Glauber dynamics of the Ising ferromagnet on the stack of kagome layers

Every site of the stack of kagome layers (each site has 4 in-plane bonds and 2 interlayer bonds) has a spin + or −. A configuration's weight has a factor 5/4 per in-plane bond with equal spins and 2 per interlayer bond with equal spins. At rate 1 each site is redrawn given the rest. Bound the generator's least nonzero decay rate Δ, for all large periodic systems whose sides are multiples of 6 cells.

All bounds and ranges are rounded outwards (lower limits down, upper ones up). The percentage width comes from the printed bounds.

Dobrushin's bound. A one-site difference between two coupled copies heals at rate 1. It spreads to a neighbour no faster than its influence, the total variation by which it changes that neighbour's law. So Δ ≥ 1 − Σ influence. Throughout, outside neighbours are treated as independent, even if shared or adjacent, which only adds cases. A site's law, as one neighbour (the partner) changes, with one row for each value of its odds:
other neighbours | odds +:− without the partner | P(+) if the partner is +, − | influence (decimals rounded up)
in-plane bond (largest only):
in-plane +++, interlayer +− | 125:64 | 625/881, 25/41 | 0.0997
in-plane +++, interlayer −− | 125:256 | 625/1649, 25/89 | 0.0982
in-plane ++−, interlayer +− | 5:4 | 25/41, 1/2 | 9/82
in-plane ++−, interlayer −− | 5:16 | 25/89, 1/5 | 36/445
in-plane +−−, interlayer ++ | 16:5 | 4/5, 64/89 | 36/445
in-plane +−−, interlayer +− | 4:5 | 1/2, 16/41 | 9/82
in-plane −−−, interlayer ++ | 256:125 | 64/89, 1024/1649 | 0.0982
in-plane −−−, interlayer +− | 64:125 | 16/41, 256/881 | 0.0997
interlayer bond (largest only):
in-plane ++++, interlayer − | 625:512 | 625/881, 625/1649 | 0.3305
in-plane +++−, interlayer + | 25:8 | 25/29, 25/41 | 300/1189
in-plane +++−, interlayer − | 25:32 | 25/41, 25/89 | 1200/3649
in-plane ++−−, interlayer + | 2:1 | 4/5, 1/2 | 3/10
in-plane ++−−, interlayer − | 1:2 | 1/2, 1/5 | 3/10
in-plane +−−−, interlayer + | 32:25 | 64/89, 16/41 | 1200/3649
in-plane +−−−, interlayer − | 8:25 | 16/41, 4/29 | 300/1189
in-plane −−−−, interlayer + | 512:625 | 1024/1649, 256/881 | 0.3305
With the largest influences rounded up, 1 − (4·9/82 + 2·0.3305) is about −0.10, so it fails.

Pairs. Minus the generator is a sum H of projectors hₓ = 1 − (conditional average over site x), which commute unless adjacent, so H² ≥ H + Σ{h,h′} over bonds. Also {h,h′} ≥ −c(h + h′), with c the two sites' maximal correlation given the rest. The largest distinct values:
bond | their odds without each other | joint weights | c²
in-plane | 5:4, 5:4 | [[25,16], [16,16]] | 144²/(41·32·41·32) = 81/6724
interlayer | 625:512, 625:512 | [[390625,160000], [160000,262144]] | 0.1092
So the largest c on each bond equals the largest influence, and this gains nothing on Dobrushin.

The coefficient of h may depend on the other sites, which h leaves alone. An exact check shows {h,h′} + ah + a′h′ ≥ 0 with these a, listed by the site's odds without its partner, for partner +, −:
interlayer bond: 625:128 → 0.4007, 0.1712; 625:512 → 0.4075, 0.2827; 25:8 → 0.3756, 0.2245; 25:32 → 0.3297, 0.3282; 32:25 → 0.3282, 0.3297; 512:625 → 0.2827, 0.4075; 128:625 → 0.1712, 0.4007; 2:1 → 0.3495, 0.2803; 8:25 → 0.2245, 0.3756; 1:2 → 0.2803, 0.3495
in-plane bond: 125:16 → 0.0473, 0.0449; 125:64 → 0.103, 0.0982; 125:256 → 0.1063, 0.0939; 256:125 → 0.0939, 0.1063; 5:1 → 0.0648, 0.0617; 5:4 → 0.1127, 0.1075; 5:16 → 0.0801, 0.0841; 16:5 → 0.0841, 0.0801; 64:125 → 0.0982, 0.103; 16:125 → 0.0449, 0.0473; 4:5 → 0.1075, 0.1127; 1:5 → 0.0617, 0.0648
Over its bonds, a site's a add up, for example, to 0.2245 + 0.3297 + 0.0982 + 3·0.1127 = 0.9905 amid in-plane +++−, interlayer +−; 2·0.3282 + 0.0939 + 3·0.0801 = 0.9906 amid in-plane +++−, interlayer −−; 2·0.3495 + 2·0.0617 + 2·0.0841 = 0.9906 amid in-plane ++−−, interlayer ++; 0.2803 + 0.2803 + 2·0.1075 + 2·0.1075 = 0.9906 amid in-plane ++−−, interlayer +−; 2·0.3495 + 2·0.0841 + 2·0.0617 = 0.9906 amid in-plane ++−−, interlayer −−; 2·0.3282 + 0.0939 + 3·0.0801 = 0.9906 amid in-plane +−−−, interlayer ++; 0.3297 + 0.2245 + 0.0982 + 3·0.1127 = 0.9905 amid in-plane +−−−, interlayer +−; 0.4075 + 0.1712 + 4·0.103 = 0.9907 amid in-plane −−−−, interlayer +−. The largest possible sum is 0.9907, so Δ ≥ 0.0093.

Clusters. A semidefinite program shares the products in H² among the bonds and the connected sets of k sites, so that each set's Σb{h,h′} + Σah is ≥ 0 for every boundary. Then Δ ≥ 1 − Σa, summed over the sets that contain a site.
k | shapes | boundary cases | Δ ≥ (each a constant) | Δ ≥ (each a depends on the neighbours) | unknowns in the latter | seconds
2 | 2 | 133 | fails (≈ −0.10) | 0.00971 | 44 | 0.06
3 | 4 | 2235 | fails (≈ −0.049) | 0.0326 | 241 | 3
Without the positive products of non-neighbours, k = 3 gives 0.0282.

Upper bound. Δ ≤ ⟨H²⟩/⟨H⟩ for any test function. Take Σεₓuₓ, with u = 1, −1 on +, − and ε of one sign. With dₓ = hₓuₓ, the ratio is 1 + 2Σ_bonds Re(ε*ε′)⟨dd′⟩/Σ_sites |ε|²⟨d²⟩. Each average lies between its extremes over all boundary conditions of a surrounding patch:
patch | ⟨d²⟩ | ⟨dd′⟩ in-plane | ⟨dd′⟩ interlayer | Δ ≤
12 sites (0.03 s) | 0.547 to 0.826 | −0.0795 to −0.0349 | −0.247 to −0.134 | 0.507
14 sites (0.04 s) | 0.563 to 0.812 | −0.0776 to −0.0367 | −0.243 to −0.139 | 0.477
20 sites (1 s) | 0.579 to 0.8 | −0.0734 to −0.0401 | −0.223 to −0.154 | 0.415
Per cell, the last is 1 + (−12·0.0401 − 6·0.154)/(3·0.8). So 0.0326 ≤ Δ ≤ 0.415, a width of 92% of the upper bound.